Bounds on the magnetization curve of the spin-1/2 Heisenberg antiferromagnet on a 3/8-depleted simple cubic lattice, J = (1, 2/3, 1)

Spins 1/2 sit on an infinite simple cubic lattice with 3/8 of its sites removed. Its 3D cell has five sites (A, B1, B2, C, D), and B1(−1,0,0) is B1 shifted by (−1,0,0) cells. Each cell's ten bonds form three symmetry classes:
class 1, J₁ = 1: A–B1, A–B1(−1,0,0), A–B2, A–B2(−1,0,0) (making one-dimensional strands)
class 2, J₂ = 2/3: B1–C, B1–C(−1,0,0), B2–C(0,0,−1), B2–C(−1,0,−1) (making one-dimensional strands)
class 3, J₃ = 1: A–D, A–D(0,1,0) (making chains)
H = Σ J Sᵢ·Sⱼ − h Σ Sᶻᵢ counts each bond once, with ħ = 1. Bound the ground-state energy per site e at every h ≥ 0, and the field h* at which all spins become polarized.

Decimal bounds and ranges are rounded outwards (lower ends down, upper ends up). Gaps and the trial energy's size come from the rounded bounds.

Let c₁, c₂, c₃ be the mean of ⟨S·S⟩ over each class, and m that of ⟨Sᶻ⟩, which by site letter is m = (1/5)m(A) + (2/5)m(B) + (1/5)m(C) + (1/5)m(D). Then e = (4/5)c₁ + (8/15)c₂ + (2/5)c₃ − hm. A piece with total spin T has Tᶻ ≤ T, so any rising line under its levels, plotted against T, is an operator inequality in Tᶻ. Averaged over the piece's symmetry copies, it holds for these means in any state. S₁, S₂, … are a piece's spins as listed, and a sum of spins shares its letter with its quantum number.

The bond A–B1 has levels −3/4, 1/4 at T = 0, 1, so c₁ ≥ max[−3/4, m(A) + m(B) − 3/4].
The bond B1–C likewise gives c₂ ≥ max[−3/4, m(B) + m(C) − 3/4].
The bond A–D likewise gives c₃ ≥ max[−3/4, m(A) + m(D) − 3/4].
(a) On the six-arm star {A, B1, B2, D, B1(−1,0,0), B2(−1,0,0), D(0,1,0)}, K = S₂+…+S₇ and T = S₁+K give S₁·K = (1/2)T(T+1) − (1/2)K(K+1) − 3/8. Its lowest level for each T is −1, −3/2, −2, 3/2 at T = 1/2, 3/2, 5/2, 7/2, and Tᶻ averages to m(A) + 4m(B) + 2m(D). So
  4c₁ + 2c₃ ≥ max[−2, (7/2)m(A) + 14m(B) + 7m(D) − 43/4].
(b) On the four-arm star {C, B1, B1(1,0,0), B2(0,0,1), B2(1,0,1)}, K = S₂+S₃+S₄+S₅ and T = S₁+K give S₁·K = (1/2)T(T+1) − (1/2)K(K+1) − 3/8. Its lowest level for each T is −1, −3/2, 1 at T = 1/2, 3/2, 5/2, and Tᶻ averages to 4m(B) + m(C). So
  4c₂ ≥ max[−3/2, 10m(B) + (5/2)m(C) − 21/4].
(c) On the three-arm star {A, B1, D, D(0,1,0)}, K = S₂+S₃+S₄ and T = S₁+K give S₁·K = (1/2)T(T+1) − (1/2)K(K+1) − 3/8. Its lowest level for each T is −3/4, −5/4, 3/4 at T = 0, 1, 2, and Tᶻ averages to m(A) + m(B) + 2m(D). So
  c₁ + 2c₃ ≥ max[−5/4, 2m(A) + 2m(B) + 4m(D) − 13/4].

Minimizing e under these, with c₁ ≤ 1/4, c₂ ≤ 1/4, c₃ ≤ 1/4, |m(A)| ≤ 1/2, |m(B)| ≤ 1/2, |m(C)| ≤ 1/2 and |m(D)| ≤ 1/2, gives a broken line:
h | optimal c₁, c₂, c₃ | optimal m(A), m(B), m(C), m(D) | e ≥
0 to 8/3 | −9/20, −3/8, −1/10 | −3/40, 3/8, 0, 1/2 | −3/5 − (47/200)h
8/3 to 113/24 | −9/20, 3/20, −1/10 | −1/10, 2/5, 1/2, 1/2 | −8/25 − (17/50)h
above 113/24 | 1/4, 1/4, 1/4 | 1/2, 1/2, 1/2, 1/2 | 13/30 − (1/2)h
As e is concave in h, and its slope is at least −1/2, only the corners need proof, each by a positive combination of the inequalities:
  h = 0: e = (2/5)(2c₁ + c₃) + (8/15)c₂ ≥ −2/5 − 1/5 = −3/5
  h = 8/3: e = (8/75)(−m(D)) + (8/25)(c₁ − m(A) − m(B)) + (8/15)(c₂ − m(B) − m(C)) + (14/75)(2c₁ + c₃) + (8/75)(c₁ + 2c₃ − 2m(A) − 2m(B) − 4m(D)) ≥ −4/75 − 6/25 − 2/5 − 14/75 − 26/75 = −92/75
  h = 113/24: e = (49/120)(−m(C)) + (1/40)(−m(D)) + (29/60)(c₁ − m(A) − m(B)) + (8/15)(c₂ − m(B) − m(C)) + (7/360)(8c₁ + 4c₃ − 7m(A) − 28m(B) − 14m(D)) + (29/180)(c₁ + 2c₃ − 2m(A) − 2m(B) − 4m(D)) ≥ −49/240 − 1/80 − 29/80 − 2/5 − 301/720 − 377/720 = −461/240

Trial states give upper bounds. In the cone state the spins have azimuth 0° at A, 180° at B1, 180° at B2, 0° at C, 180° at D in every cell, and one polar angle θ. So e ≤ −(13/30) sin²θ + (13/30) cos²θ − (1/2)h cos θ, which is least at cos θ = (15/52)h, up to 1.
State 1 has A and C down and the rest up: c₁ = −1/4, c₂ = −1/4, c₃ = −1/4 and m = 1/10, so e ≤ −13/30 − (1/10)h.
State 2 has A down and the rest up: c₁ = −1/4, c₂ = 1/4, c₃ = −1/4 and m = 3/10, so e ≤ −1/6 − (3/10)h.
State 3 has all spins up: c₁ = 1/4, c₂ = 1/4, c₃ = 1/4 and m = 1/2, so e ≤ 13/30 − (1/2)h.

The pieces are added one at a time below. Gaps are relative to 0.433, the size of the trial energy at h = 0. The last column is what the inequalities allow once e is at most the trial energy, before that is rounded.
h | e ≥ from bonds | with (a) | with (b) | with (c) | e ≤ | gap | m over its saturated value
0 | −1.300 | −0.800 | −0.600 | −0.600 | −0.433 (state 1) | 39% | ≤ 0.60
1 | −1.400 | −0.975 | −0.850 | −0.835 | −0.533 (state 1) | 70% | ≤ 0.75
2 | −1.500 | −1.150 | −1.100 | −1.070 | −0.766 (state 2) | 70% | 0.16 to 0.86
3 | −1.667 | −1.384 | −1.384 | −1.340 | −1.082 (cone) | 60% | 0.32 to 0.99
4 | −1.967 | −1.734 | −1.734 | −1.680 | −1.566 (state 3) | 26% | 0.51 to 1.00

Above h = 113/24 the lower bound equals the polarized state's energy, so h* ≤ 113/24. The cone is lower than that state up to h = 52/15. Small tilts εu, with u = 9, −4, −4, 2, −3 on A, B1, B2, C, D, do better. As Σ(uᵢ − uⱼ)² is 676, 144 and 288 by class, they change a cell's energy by ε²/2 times hΣSᵢuᵢ² − ΣJSᵢSⱼ(uᵢ − uⱼ)² = 63h − 265, which is negative for h < 265/63. So 4.206 ≤ h* ≤ 4.709.